Three qubits, and two modes with rotating-wave and longitudinal coupling

With Pauli matrices X, Y, Z and untruncated oscillators a and b, in units of a's quantum,
H = 0.5(Z₁ + Z₂ + Z₃) + a†a + 2b†b + [(0.4(X₁ + X₂ + X₃) − 0.4i(Y₁ + Y₂ + Y₃))a† + h.c.] + (0.25(Z₁ + Z₃) − 0.5Z₂)(b + b†).
Bound the ground energy E from below, by sums of squares and by constraints on the ground state's moments.

Bounds are rounded outwards (lower ones down, upper ones up). Gaps and percentages come from the printed numbers, unless stated otherwise.

H is real and commutes with Z₁Z₂Z₃(−1)^(a†a) and the relabelling (3 → 1, 1 → 3). A Ritz state with up to 8 quanta gives E ≤ −2.13115596, which is S ≈ 0.631 below the uncoupled level at −1.500. Dropping the squares A†A with A = 0.4(X₁ + X₂ + X₃) − 0.4i(Y₁ + Y₂ + Y₃) + a and 2A†A with A = 0.125(Z₁ + Z₃) − 0.25Z₂ + b leaves −1.1475 + 0.18(Z₁ + Z₂ + Z₃) − 0.32(X₁X₂ + Y₁Y₂ + X₁X₃ + Y₁Y₃ + X₂X₃ + Y₂Y₃) + 0.125(Z₁Z₂ + Z₂Z₃) − 0.0625Z₁Z₃, so E ≥ −2.6873, a gap of 0.88 S.

Any other squares A†A may be dropped too, if what remains acts on the qubits alone. Letting A combine a, a†, b, b† and qubit operators of the same symmetry gives −2.2636, closing 76% of that gap. Further terms in A, the best pair first, with the runners-up in brackets:
Z₂a and Z₂a†: −2.1781, 92% closed (in their place, the pair with Z₁Z₃a would reach about −2.2003 and that with X₁X₃a −2.2421).
Z₁X₂Z₃b and Z₁X₂Z₃b†: −2.1615, 95% closed (in their place, the pair with iZ₁Y₂Z₃b would reach about −2.1615 and that with Z₁Z₃a −2.1649).
iY₂b and iY₂b†: −2.1491, 97% closed (in their place, the pair with X₂b would reach about −2.1512 and that with iX₁Y₂X₃b −2.1541).

Pruned and rounded, such a certificate is H = R + Σ Qᵢⱼvᵢ†vⱼ, with Q positive semidefinite and given by its lower triangle:
v = (X₁ + X₃, i(Y₁ + Y₃), X₂, iY₂, X₁Z₂ + Z₂X₃, Z₁X₂ + X₂Z₃, a, a†, Z₂a, Z₂a†),
Q = [0.124; −0.121, 0.167; 0.045, −0.113, 0.124; −0.044, 0.144, −0.169, 0.242; 0, 0.044, −0.067, 0.098, 0.045; 0, −0.077, 0.119, −0.174, −0.076, 0.137; 0.267, −0.333, 0.203, −0.248, −0.067, 0.117, 0.691; 0.001, 0.067, −0.103, 0.151, 0.067, −0.117, −0.1, 0.104; 0, 0.067, −0.103, 0.15, 0.066, −0.116, −0.101, 0.101, 0.103; 0, 0.067, −0.102, 0.15, 0.066, −0.116, −0.101, 0.101, 0.1, 0.102].
v = (Z₁ + Z₃, Z₂, b),
Q = [0.033; −0.063, 0.127; 0.25, −0.5, 2].
Expanding reproduces H's terms with oscillators, for example:
X₁a: 0.267 + 0.001 + 0.066 + 0.066 = 0.4
iY₁a: 0.333 + 0.067 = 0.4
X₂a: 0.203 − 0.103 + 0.15 + 0.15 = 0.4
iY₂a: 0.103 − 0.102 + 0.248 + 0.151 = 0.4
Z₁b: 0.25
Z₂b: −0.5
a†a: 0.691 + 0.104 + 0.103 + 0.102 = 1
b†b: 2
X₁Z₂a: −0.067 + 0.067 = 0
iY₁Z₂a: −0.067 + 0.067 = 0
What remains is R = −1.711 + 0.02(Z₁ + Z₃) − 0.04Z₂ − 0.132(X₁X₂ + X₂X₃) − 0.136(Y₁Y₂ + Y₂Y₃) − 0.134(Z₁Z₂ + Z₂Z₃) − 0.338X₁X₃ − 0.334Y₁Y₃ − 0.34Z₁Z₃, whose lowest eigenvalue gives E ≥ −2.321. This short version closes 66% of the first gap.

Allowing every A that is linear in the oscillators is the same as minimizing ⟨H⟩ over moments of degree 2 with all ⟨A†A⟩ ≥ 0, and gives −2.131234. An eigenstate also has ⟨[H, O]⟩ = 0, which that optimum violates. Of the most violated cases, these four gain most, with shares from unrounded bounds:
[H, Z₂b] = 0.5 − 0.25(Z₁Z₂ + Z₂Z₃) − 2Z₂b − 0.8(X₂ab − X₂a†b) − 0.8i(Y₂ab + Y₂a†b) has the mean −0.0011. Imposed alone, it closes under 1% of what is left.
[H, Z₁Z₂b] = 0.5Z₁ − 0.25Z₂ − 0.25Z₁Z₂Z₃ − 2Z₁Z₂b − 0.8(X₁Z₂ab − X₁Z₂a†b + Z₁X₂ab − Z₁X₂a†b) − 0.8i(Y₁Z₂ab + Y₁Z₂a†b + Z₁Y₂ab + Z₁Y₂a†b) has the mean 6.3e-4. Imposed alone, it closes under 1% of what is left.
[H, iY₁X₂b] = 0.25X₁X₂ + 0.5Y₁Y₂ − 0.25iY₁X₂Z₃ + X₁X₂b − Y₁Y₂b − 2iY₁X₂b + 0.8i(Y₁Z₂ab − Y₁Z₂a†b) − 0.8(Z₁X₂ab + Z₁X₂a†b) + 0.5(X₁X₂b² + X₁X₂b†b) + Y₁Y₂b² + Y₁Y₂b†b has the mean 7.4e-4. Imposed alone, it closes under 1% of what is left.
[H, iX₁Y₂b] = −0.5X₁X₂ − 0.25Y₁Y₂ − 0.25iX₁Y₂Z₃ + X₁X₂b − Y₁Y₂b − 2iX₁Y₂b − 0.8(X₁Z₂ab + X₁Z₂a†b) + 0.8i(Z₁Y₂ab − Z₁Y₂a†b) − X₁X₂b² − X₁X₂b†b − 0.5(Y₁Y₂b² + Y₁Y₂b†b) has the mean −7.4e-4. Imposed alone, it closes under 1% of what is left.
A ground state has ⟨O†[H, O]⟩ ≥ 0 as well, since O cannot lower its energy. The cases that limit the fourth moments are
O = a²: ⟨0.8(X₁a†²a + X₂a†²a + X₃a†²a) − 0.8i(Y₁a†²a + Y₂a†²a + Y₃a†²a) + 2a†²a²⟩ ≤ 0.
O = ab: ⟨0.25(Z₁a†b†a + Z₃a†b†a) − 0.5Z₂a†b†a + 0.4(X₁a†b†b + X₂a†b†b + X₃a†b†b) − 0.4i(Y₁a†b†b + Y₂a†b†b + Y₃a†b†b) + 3a†b†ab⟩ ≤ 0.
O = b²: ⟨0.5(Z₁b†²b + Z₃b†²b) − Z₂b†²b + 4b†²b²⟩ ≤ 0.

In the table O runs over the products whose commutator fits the degree, and ⟨Oᵢ†[H, Oⱼ]⟩ is a positive matrix. A row keeps the bound from a subset of its constraints if that came out higher.
constraints | moments | lower bound | gap/S | time
degree 2: squares | 161 | −2.131234 | 1.2e-4 | 70 ms
and [H, O] | 161 | −2.131222 | 1.0e-4 | 70 ms
and O†[H, O] | 161 | −2.131222* | 1.0e-4 | 0.2 s
degree 4: squares alone | 723 | −2.131234 | 1.2e-4 | 2 s
and O†[H, O] for O = a², ab, b² | 723 | −2.13115652 | 8.9e-7 | 2 s
and [H, O] | 723 | −2.13115627 | 4.9e-7 | 3 s
and O†[H, O] | 723 | −2.13115627* | 4.9e-7 | 20 s
*Proved, but the solver was too inaccurate to tell whether these constraints give more.
Squares of degree 4 alone gain nothing, as their quartic terms cannot cancel. The solver's residuals are bounded with the ground state's ‖aᵏψ‖ ≤ 2.4ᵏ and ‖bᵏψ‖ ≤ 0.5ᵏ, which follow from taking those powers for O.

With ⟨H⟩ held below the Ritz bound, the sixth row encloses these moments of the equal mixture of ground states:
moment | first row's optimum (uncertified) | proved
⟨Z₁⟩ | −0.386 | [−0.3860, −0.3859]
⟨Z₂⟩ | −0.340 | [−0.3405, −0.3404]
⟨X₁a⟩ | −0.517 | [−0.5167, −0.5165]
⟨iY₁a⟩ | −0.517 | [−0.5167, −0.5165]
⟨X₂a⟩ | −0.513 | [−0.5130, −0.5129]
⟨iY₂a⟩ | −0.513 | [−0.5130, −0.5129]
⟨Z₁b⟩ | −0.082 | [−0.0815, −0.0814]
⟨Z₂b⟩ | 0.142 | [0.1411, 0.1412]
⟨a²⟩ | within 1e-4 of 0 | [−0.0001, 0.0001]